Exactly solvable pieces for the mixed-spin (1, 1/2) Heisenberg model on a bond-depleted simple cubic lattice, J = (1, 1/3, 1, 1)

Spins 1 (A sites) and 1/2 (B and C sites) sit on an infinite simple cubic lattice with 2/9 of its bonds removed. Its 3D cell has six sites (A1, A2, B1, B2, C1, C2), and B1(1,0,0) is B1 shifted by (1,0,0) cells. Each cell's 14 bonds form four symmetry classes:
class 1, J₁ = 1: A1–B1, A1–B1(1,0,0), A2–B2, A2–B2(−1,0,0) (making chains)
class 2, J₂ = 1/3: A1–C1, A1–C1(1,0,0), A2–C2, A2–C2(1,0,0) (making chains)
class 3, J₃ = 1: A1–B2, A1–B2(0,1,0), A2–B1, A2–B1(0,−1,0) (making chains)
class 4, J₄ = 1: C1–C2(0,0,1), C1–C2(0,1,1) (making chains)
H = Σ J Sᵢ·Sⱼ counts each bond once, with ħ = 1. Bound the ground-state energy per site, e.

Decimal bounds are rounded outwards (lower ones down, upper ones up). Gaps and percentages come from the printed numbers.

Let cₖ be the mean of ⟨S·S⟩ over class k. The classes have 2/3, 2/3, 2/3 and 1/3 bonds per site, so e = (2/3)c₁ + (2/9)c₂ + (2/3)c₃ + (1/3)c₄. An operator inequality on a small piece, averaged over its symmetry copies, constrains c₁, c₂, c₃ and c₄ in any state. Minimizing e under such constraints gives a lower bound. A piece's sites are numbered as listed, and a sum of spins shares its letter with its quantum number.

Single bonds allow −1 ≤ c₁, c₂, c₃ ≤ 1/2 for spins 1/2 and 1 and −3/4 ≤ c₄ ≤ 1/4 for spins 1/2 and 1/2, so e ≥ −65/36, with the optimum c = (−1, −1, −1, −3/4).

Stars.
(a) On the three-arm star {C1, C2(0,0,1), C2(0,1,1), A1}, K = S₂+S₃+S₄ and T = S₁+K give S₁·K = (1/2)T(T+1) − (1/2)K(K+1) − 3/8, with minimum −3/2 at (K, T) = (2, 3/2) (next −1 at (1, 1/2), then 0 at (0, 1/2)). Its bonds 1–4 (class 2) and 1–2, 1–3 (class 4) give c₂ + 2c₄ ≥ −3/2, which the last optimum's −5/2 violates.
(b) On the four-arm star {B1, A1, A2, A1(−1,0,0), A2(0,1,0)}, K = S₂+S₃+S₄+S₅ and T = S₁+K give S₁·K = (1/2)T(T+1) − (1/2)K(K+1) − 3/8, with minimum −5/2 at (K, T) = (4, 7/2) (next −2 at (3, 5/2), then −3/2 at (2, 3/2)). Its bonds 1–2, 1–4 (class 1) and 1–3, 1–5 (class 3) give 2c₁ + 2c₃ ≥ −5/2, which the last optimum's −4 violates.
(c) On the four-arm star {C1, C2(0,0,1), C2(0,1,1), A1, A1(−1,0,0)}, K = S₂+S₃+S₄+S₅ and T = S₁+K give S₁·K = (1/2)T(T+1) − (1/2)K(K+1) − 3/8, with minimum −2 at (K, T) = (3, 5/2) (next −3/2 at (2, 3/2), then −1 at (1, 1/2)). Its bonds 1–4, 1–5 (class 2) and 1–2, 1–3 (class 4) give 2c₂ + 2c₄ ≥ −2, which the last optimum's −7/2 violates.
By (a), (b) and (c), e = (1/9)(c₂ + 2c₄) + (1/3)(2c₁ + 2c₃) + (1/18)(2c₂ + 2c₄) ≥ −1/6 − 5/6 − 1/9 = −10/9, now at c = (−1/2, −1/2, −3/4, −1/2).

Complete multipartite pieces.
(d) On the square {B1, B2, A1, A2} (opposite corners first), K = S₁+S₂, L = S₃+S₄ and T = K+L give K·L = (1/2)T(T+1) − (1/2)L(L+1) − (1/2)K(K+1), with minimum −3 at (K, L, T) = (1, 2, 1) (next −2 at (1, 1, 0)). Its bonds 1–3, 2–4 (class 1) and 1–4, 2–3 (class 3) give 2c₁ + 2c₃ ≥ −3, which the last optimum's −5/2 satisfies.
They gain nothing, as c = (−1/2, −1/2, −3/4, −1/2) still satisfies both inequalities kept for these pieces. The other is 2c₁ + 2c₂ ≥ −3, from equal weights on the square {B1(1,0,0), C1(1,0,0), A1, A1(1,0,0)} (opposite corners first).

Trial states give upper bounds.
Put B1, B2, C1 and C2 down and A1 and A2 up, reversing with each step along the third axis. Then 4 of 4, 4 of 4, 4 of 4 and 2 of 2 bonds are antiparallel, so c = (−1/2, −1/2, −1/2, −1/4) and e ≤ −31/36 < −0.8611.
On each antiparallel bond of class 1, 3 or 4, with i up and j down, now apply exp(−2iθ SˣᵢSʸⱼ), and write s = sin θ, u = cos θ. These gates commute, and a partner of spin S shortens a site's mean spin by u^(2S). Summing 2S over a site's partners gives m = 4 (A1, A2), 8 (B1, B2) and 2 (C1, C2). With g = uᵐ⁻¹, a gated bond's ⟨S·S⟩ is multiplied by gᵢgⱼ + s(gᵢ + gⱼ), and any other's by u^(2S) for each partner that its ends don't share:
  c₁ = −(1/2)u¹⁰ − (1/2)su³ − (1/2)su⁷
  c₂ = −(1/2)u⁶
  c₃ = −(1/2)u¹⁰ − (1/2)su³ − (1/2)su⁷
  c₄ = −(1/4)u² − (1/2)su
At s = 0.18, c ≈ (−0.5899, −0.4530, −0.5899, −0.3304) and e ≤ −0.9973.

Each row keeps the pieces above it, except in the last column. Gaps run from the exact fractions above to the −0.9973 of the gated state, relative to its magnitude.
pieces added | inequalities kept for these pieces (the strongest for each left side) | e ≥ | gap | e ≥ from these and single bonds
single bonds | 8 | −1.8056 | 81% | −1.8056
stars | 20 | −1.1112 | 11% | −1.1112
complete multipartite pieces | 2 | −1.1112 | 11% | −1.4723
The last column also rests on:
  for complete multipartite pieces, e = (2/9)c₂ + (1/3)c₄ + (1/3)(2c₁ + 2c₃) ≥ −2/9 − 1/4 − 1 = −53/36
Of the inequalities kept in all rows together, 17 aren't printed above, as no bound in the table needs them.

So −1.1112 ≤ e ≤ −0.9973. The gated state leaves slack 0.3862 in (a), 0.1404 in (b) and 0.4332 in (c). Multiplied by 1/9, 1/3 and 1/18, that is 38%, 41% and 21% of the gap of 0.1139. With e ≤ −0.9973, single bonds and the lettered inequalities force c₁ ≤ −0.079; c₂ ≤ 0.388; c₃ ≤ −0.079; c₄ ≤ 0.175.

Varying J₃ alone also uses:
  2c₁ ≥ −3/2, from equal weights on the two-arm star {B1, A1, A1(−1,0,0)}
  c₁ + 2c₃ ≥ −2, from equal weights on the three-arm star {B1, A1, A2, A2(0,1,0)}
The bound is then a broken line:
J₃ | optimal c | e ≥
0 to 1 | (−3/4, −1/2, −1/2, −1/2) | −7/9 − (1/3)J₃
1 to 2 | (−1/2, −1/2, −3/4, −1/2) | −11/18 − (1/2)J₃